Slowest relaxation of a stirred mixture of 4 species

N particles react by
2A ⇌ 2B, k = 2 forward, 2 back
2A ⇌ B + D, k = 2 forward, 1 back
2A ⇌ 2D, k = 4 forward, 1 back
A + B ⇌ B + C, k = 2 forward, 1 back
A + C ⇌ A + D, k = 1 forward, 1 back
A + D ⇌ 2C, k = 2 forward, 1 back
2C ⇌ C + D, k = 1 forward, 1 back
at rates k·nn′/N, or k·n(n − 1)/N for like reactants. Bound the master equation's least nonzero decay rate Δ, over all compositions, as N → ∞.

All bounds are rounded outwards (lower ones down, upper ones up). The percentage width comes from the printed bounds.

Write dp/dt = −Hp/N. Detailed balance holds at A:B:C:D = 1:1:2:2, so H is similar to a sum of positive terms hᵢⱼ, one for each pair of particles. Two particles: H = [[16,−4,−1,−2], [−4,4,0,0], [−4,0,1,0], [−8,0,0,2]] on AA,BB,BD,DD; H = [[2,−1], [−2,1]] on AB,BC; H = [[1,−1,0,0], [−1,3,−2,0], [0,−2,4,−1], [0,0,−2,1]] on AC,AD,CC,CD. So a pair term has norm at most 18.328.

Upper bounds. The fractions obey a′ = −16a² − 2ab − 2ad + 4b² + bc + 2bd + c² + 2d², b′ = 6a² − 4b² − bd, c′ = 2ab − ac + 5ad − bc − 3c² + cd, d′ = 10a² + ac − 3ad − bd + 2c² − cd − 2d². Near an equilibrium, linear observables are eigenfunctions up to an error of order 1/√N, so each nonzero eigenvalue x of the linearized dynamics is at least Δ. Its matrix is minus the Jacobian. For example, by composition A:B:C:D,
1:1:2:2 has [[38,−12,−5,−8], [−12,10,0,1], [−10,0,12,−7], [−16,2,−7,14]]/6, x(36x³ − 444x² + 1423x − 1166) = 0, so Δ ≤ 1.2726.

Lower bounds. H² sums products of pair terms that coincide (≥ 0), share one particle (T) or are disjoint (R ≥ 0). If T + tR ≥ κH for n particles and some fixed t, averaging over the n-subsets of N particles gives T + tR(n − 3)/(N − 3) ≥ κH(N − 2)/(n − 2). For large N the left side is at most H², so Δ ≥ κ/(n − 2).

Lower bounds on Δ as n grows. Knabe's version uses only the n-particle gap ε and the pair term's norm, and the other columns are κ/(n − 2):
n | largest matrix | gap ε of H ≥ | Knabe (ε − 18.328)/(n − 2) | t = 0 | t = 1 | t = 100 | seconds
3 | 20 | 0.6948 | none | fails (≈ −6.8) | fails (≈ −6.8) | fails (≈ −6.8) | 0.02
4 | 35 | 1.621 | none | fails (≈ −3.8) | fails (≈ −2.7) | 0.877 | 0.03
5 | 56 | 2.756 | none | fails (≈ −2.3) | fails (≈ −0.77) | 1.232 | 0.03
7 | 120 | 5.457 | none | fails (≈ −0.82) | 0.246 | 1.257 | 0.06
10 | 286 | 9.734 | none | fails (≈ −0.14) | 0.727 | 1.2643 | 0.3

So 1.2643 ≤ Δ ≤ 1.2726, a width of 0.65% of the upper bound. A worst state (uncertified) at n = 10, t = 100 has mean composition 15:22:32:31%, against 17:17:33:33% for the best equilibrium above.